Where are the electrons of Sn¹²⁺?

Sn¹²⁺ (strontium-like tin) has 38 electrons and a fixed nucleus, with H = Σᵢ(−½∇ᵢ² − 50/rᵢ) + W (continuum, nonrelativistic, atomic units), where W sums 1/rᵢⱼ over 703 pairs. Let n count the electrons within R of the nucleus. Bound ⟨n⟩ in an exact ground state, of energy E, for R = 0.042, 0.16, 0.54 and 1.2 bohr.

Bounds are rounded outwards (lower ones down, upper ones up). The gap and percentages come from the printed numbers.

The Hartree–Fock determinant [Kr] 4d² ³F gives E ≤ −5975. So for any number t, a lower bound L on H + tn gives, in the ground state, t⟨n⟩ ≥ L − E ≥ L + 5975. Smearing the 38 electrons to Gaussians of width s lowers their repulsion, and their difference from a screening charge (charges q shaped like exp(−r²/a²)) has a positive Coulomb energy. Dropping that square gives Onsager's inequality W ≥ Σᵢu(rᵢ) − D, with u(r) = maxₛ[Σq erf(r/√(a² + s²))/r − 1/(√(2π)s)] and D = ΣΣqq′/√(π(a² + a′²)). That leaves independent electrons, whose lowest levels we add up. At t = 0, (q, a) = (1.7, 0.03), (6.2, 0.088), (17, 0.25), (13, 0.67) gives D ≤ 2001.16 (the unrounded sum of self-energies near 38.4, 174, 461, 101 and cross terms near 128, 130, 37.2, 449, 135, 349). At a few radii, with one term for each Gaussian and the smeared electron's self-energy last, adding the terms as rounded:

r | best s | u(r) | screened charge 50 − ru
0.02 | 0.022 | 47 + 76 + 76 + 22 − 18 = 203 | 45.9
0.05 | 0.031 | 30.6 + 68.4 + 75.2 + 21.8 − 12.9 = 183.1 | 40.8
0.1 | 0.046 | 16.8 + 52.4 + 71.7 + 21.7 − 8.7 = 153.9 | 34.6
0.2 | 0.077 | 8.5 + 30.5 + 61.2 + 21.1 − 5.2 = 116.1 | 26.8
0.5 | 0.18 | 3.40 + 12.39 + 33.26 + 17.99 − 2.22 = 64.82 | 17.6
1 | 0.37 | 1.70 + 6.20 + 16.97 + 12.16 − 1.08 = 35.95 | 14.1
2 | 0.86 | 0.85 + 3.10 + 8.49 + 6.44 − 0.46 = 18.42 | 13.2

Lower bounds on the filled levels of −½∇² − 50/r + u are 1s² −1054.05, 2s² −166.90, 2p⁶ −157.89, 3s² −40.98, 3p⁶ −37.09, 3d¹⁰ −29.67, 4s² −14.09, 4p⁶ −12.65, 4d² −10.09, so E ≥ −4114.70 − 2001.16 ≥ −6116. That gap, 141 or 2.4% of the upper bound's size, gets divided by t, so t can't be small, while a large t distorts the atom.

The term tn is a barrier of radius R for t > 0, which bounds the count from below, and a well for t < 0, which bounds it from above. The screening is refitted each time. The table has the best t tried from a round series, and, if that gives information, a smaller and a larger one.

R | t | L | count
0.042 | 200 | −5725 | ≥ 1.2
0.042 | 500 | −5196 | ≥ 1.5
0.042 | 1000 | −4502 | ≥ 1.4
0.042 | −200 | −6542 | ≤ 2.9
0.042 | −500 | −7261 | ≤ 2.6
0.042 | −1000 | −8770 | ≤ 2.8
0.16 | 50 | −5621 | ≥ 7.0
0.16 | 100 | −5172 | ≥ 8.0
0.16 | 200 | −4482 | ≥ 7.4
0.16 | −50 | −6667 | ≤ 13.9
0.16 | −100 | −7296 | ≤ 13.3
0.16 | −200 | −8830 | ≤ 14.3
0.54 | 15 | −5702 | ≥ 18.2
0.54 | 30 | −5324 | ≥ 21.7
0.54 | 70 | −4668 | ≥ 18.6
0.54 | −15 | −6553 | ≤ 38.6 (no information)
0.54 | −30 | −7032 | ≤ 35.3
0.54 | −70 | −8488 | ≤ 35.9
1.2 | 15 | −5612 | ≥ 24.2
1.2 | 30 | −5187 | ≥ 26.2
1.2 | 70 | −4353 | ≥ 23.1
1.2 | −500 | −25105 | ≤ 38.3 (no information)

For the barrier of height 100 and radius 0.16, (q, a) = (1.8, 0.031), (4.8, 0.091), (18.2, 0.28), (13.1, 0.72) gives D ≤ 1760.12 and, per electron, the lower bounds 1s² −974.91, 2s² −114.53, 2p⁶ −96.41, 3s² −35.06, 3p⁶ −31.47, 3d¹⁰ −27.97, 4s² −12.95, 4p⁶ −11.68, 4d² −9.65, so H + tn ≥ −3411.26 − 1760.12 ≥ −5172. Hence ⟨n⟩ ≥ (−5172 + 5975)/100 ≥ 8.0. Keeping the screening of t = 0 would give only 7.8.

For the well of depth 100 and radius 0.16, (q, a) = (1.8, 0.03), (9.1, 0.096), (14.8, 0.22), (12.1, 0.64) gives D ≤ 2356.89 and, per electron, the lower bounds 1s² −1126.74, 2s² −229.28, 2p⁶ −226.27, 3s² −42.46, 3d¹⁰ −42.06, 3p⁶ −38.63, 4s² −14.42, 4p⁶ −13.09, 4d² −12.00, so H + tn ≥ −4938.34 − 2356.89 ≥ −7296. Hence ⟨n⟩ ≤ (−7296 + 5975)/(−100) ≤ 13.3. Keeping the screening of t = 0 would give only 13.7.

Taking the best rows, and that the count lies between 0 and 38:

R | subshells with ⟨r⟩ < R | determinant's count | certified count | enclosed charge 50 − ⟨n⟩
0.042 | 1s | 2.0 | 1.5 to 2.6 | 47.4 to 48.5
0.16 | 1s 2s 2p | 10.2 | 8.0 to 13.3 | 36.7 to 42.0
0.54 | 1s 2s 2p 3s 3p 3d | 28.0 | 21.7 to 35.3 | 14.7 to 28.3
1.2 | 1s 2s 2p 3s 3p 3d 4s 4p 4d | 37.0 | 26.2 to 38.0 | 12.0 to 23.8

The intervals span 55%, 52%, 49% and 32% of the determinant's counts. On average at most 11.8 electrons lie beyond 1.2 bohr.